Bounds on the charge gap of [4]radialene in the Pariser–Parr–Pople model

The molecule is C₈H₈, with the SMILES C=C1C(=C)C(=C)C1=C. Its eight carbons, numbered in that order, have one π orbital each, and the eight bonds are 1–2–3–4, 5–6, 7–8, 2–7, 3–5 and 5–7. The Hamiltonian is H = −t Σ hᵢⱼ + U Σ nᵢ↑nᵢ↓ + Σ Vᵢⱼ(nᵢ − 1)(nⱼ − 1), where hᵢⱼ = Σσ (c†ᵢσ cⱼσ + h.c.) hops along a bond. Here t = 2.4 eV and U = 11.26 eV. The geometry is idealized as flat, with bonds of 1.4 Å, regular rings and radial bonds from the rings. The last sum has each pair of atoms once. At r Å apart, Vᵢⱼ is Ohno's form U/√(1 + (Ur/14.4)²) rounded to 0.01 eV, which at the shortest distances gives 7.59 eV at 1.40 Å, 6.11 eV at 1.98 Å and 4.99 eV at 2.59 Å.

E(N) is the lowest energy of this finite lattice model with N π electrons and any spin. We bound Δ = E(9) + E(7) − 2E(8), the model's ionization energy less its electron affinity.

Bounds are rounded outwards (lower ones down, upper ones up). Differences and percentages come from the printed numbers.

The Hückel levels are ±5.794, ±2.400 (twice) and ±0.994 eV, so eight free electrons close a shell below a gap of 1.988 eV. Atom by atom, the frontier orbitals are (0.46, 0.19, −0.19, −0.46, 0.19, 0.46, −0.19, −0.46) at −0.994 eV and (0.46, −0.19, −0.19, 0.46, −0.19, 0.46, −0.19, 0.46) at 0.994 eV. The interaction alone is least for occupations such as 11111110, 11111111 and 21111111, with 7, 8 and 9 electrons. The graph is bipartite, so particle–hole symmetry gives E(9) = E(7) + 11.26 eV.

energy | N = 7 | N = 8 | N = 9 | second difference
free electrons | −22.182 | −23.176 | −22.182 | 1.988
least interaction energy | 0 | 0 | 11.26 | 11.26
best determinant found (upper bounds) | −16.954 | −15.032 | −5.694 | 7.416
Lanczos vector (upper bounds) | −17.967 | −16.416 | −6.707 | 8.158

The Lanczos vectors have spins 1/2, 0 and 1/2. To prove Δ > 0, lower bounds on E(7) and E(9) must add up to more than 2×(−16.416) = −32.832 eV. For each N we minimize ⟨H⟩ over moments for which ⟨A†B⟩ is a positive semidefinite matrix and ⟨A†(Σnᵢ − N)⟩ = 0, averaging over the eight permutations of the atoms that preserve H, and verify the dual solution in interval arithmetic. For N = 7 and 9 every multiplet has a member with total Sᶻ = ½, so that is fixed too. Rung 0 draws A and B from 1, cᵢσ, nᵢ, nᵢ↑nᵢ↓, cᵢ↑cᵢ↓ and the spins Sᵢ, and each later rung adds a family, all together with adjoints, spin-rotated images and i ↔ j.

rung | added | most moments | seconds | E(7) ≥ | E(8) ≥ | E(9) ≥ | Δ ≥ | Δ ≤
0 | – | 85 | 0.4 | −23.516 | −23.177 | −12.256 | −2.940 | 21.680
1 | nᵢ↓cᵢ↑ on the 8 atoms | 119 | 0.4 | −21.325 | −19.191 | −10.065 | 1.442 | 13.708
2 | c†c and cc on all 28 pairs (the D, Q and G conditions) | 551 | 10 | −18.238 | −16.611 | −6.978 | 7.616 | 8.548
3 | Sᶻᵢcⱼ↑ + S⁻ᵢcⱼ↓ on the 8 bonds | 613 | 11 | −18.234 | −16.606 | −6.974 | 7.624 | 8.538
4 | nᵢcⱼ↑ on the 8 bonds | 720 | 11 | −18.203 | −16.585 | −6.943 | 7.686 | 8.496
5 | c†ⱼ↓cᵢ↑cᵢ↓ on the 8 bonds | 858 | 14 | −18.172 | −16.567 | −6.912 | 7.748 | 8.460
6 | Sᶻᵢcₖ↑ + S⁻ᵢcₖ↓ on the 10 pairs i, k two bonds apart | 1086 | 26 | −18.156 | −16.545 | −6.896 | 7.780 | 8.416
7 | the spin-½ parts of c†cc, one factor per atom, on the 12 connected triples | 1948 | 182 | −18.092 | −16.466 | −6.832 | 7.908 | 8.258

Rung 1 is the first to prove Δ > 0. By the last, eight electrons are favoured over both 7 and 9 for every chemical potential between −16.416 + 18.092 = 1.676 and −6.832 + 16.416 = 9.584 eV. From rung 2 on, the interaction provably widens the free gap of 1.988 eV. Rung 2 shows that the determinants' 7.416 eV is too low. The last brackets on the three energies are 0.125, 0.050 and 0.125 eV wide, which makes that on Δ 0.350 eV wide, or 4.3% of the trial states' |Δ|.

Rung 7 gives these bounds when it is told less about the sector.

rung 7 with | E(7) ≥ | E(8) ≥ | E(9) ≥ | Δ ≥ | Δ ≤
no condition on Sᶻ | −18.175 | −16.466 | −6.915 | 7.742 | 8.258
only ⟨Σnᵢ⟩ = N | −18.179 | −16.466 | −6.919 | 7.734 | 8.258

These are some of the last rung's uncertified moments, with the symmetry-averaged trial states' in brackets.

moment | N = 7 | N = 8 | N = 9
⟨n₁⟩ | 0.766 (0.762) | 1.000 (1.000) | 1.234 (1.238)
⟨n₂⟩ | 0.984 (0.988) | 1.000 (1.000) | 1.016 (1.012)
Σ⟨nᵢ↑nᵢ↓⟩ | 1.051 (1.089) | 1.366 (1.380) | 2.051 (2.088)

For the plain Hubbard model on the same graph, in units of t, rung 7 gives:

model | E(7) | E(8) | E(9) | Δ ≥ | trial Δ | Δ ≤
Hubbard, U = 1t | [−7.899, −7.896] | [−7.851, −7.848] | [−6.899, −6.896] | 0.898 | 0.904 | 0.910
Hubbard, U = 2t | [−6.859, −6.839] | [−6.421, −6.407] | [−4.859, −4.839] | 1.096 | 1.136 | 1.164
Hubbard, U = 4t | [−5.495, −5.417] | [−4.477, −4.435] | [−1.495, −1.417] | 1.880 | 2.036 | 2.120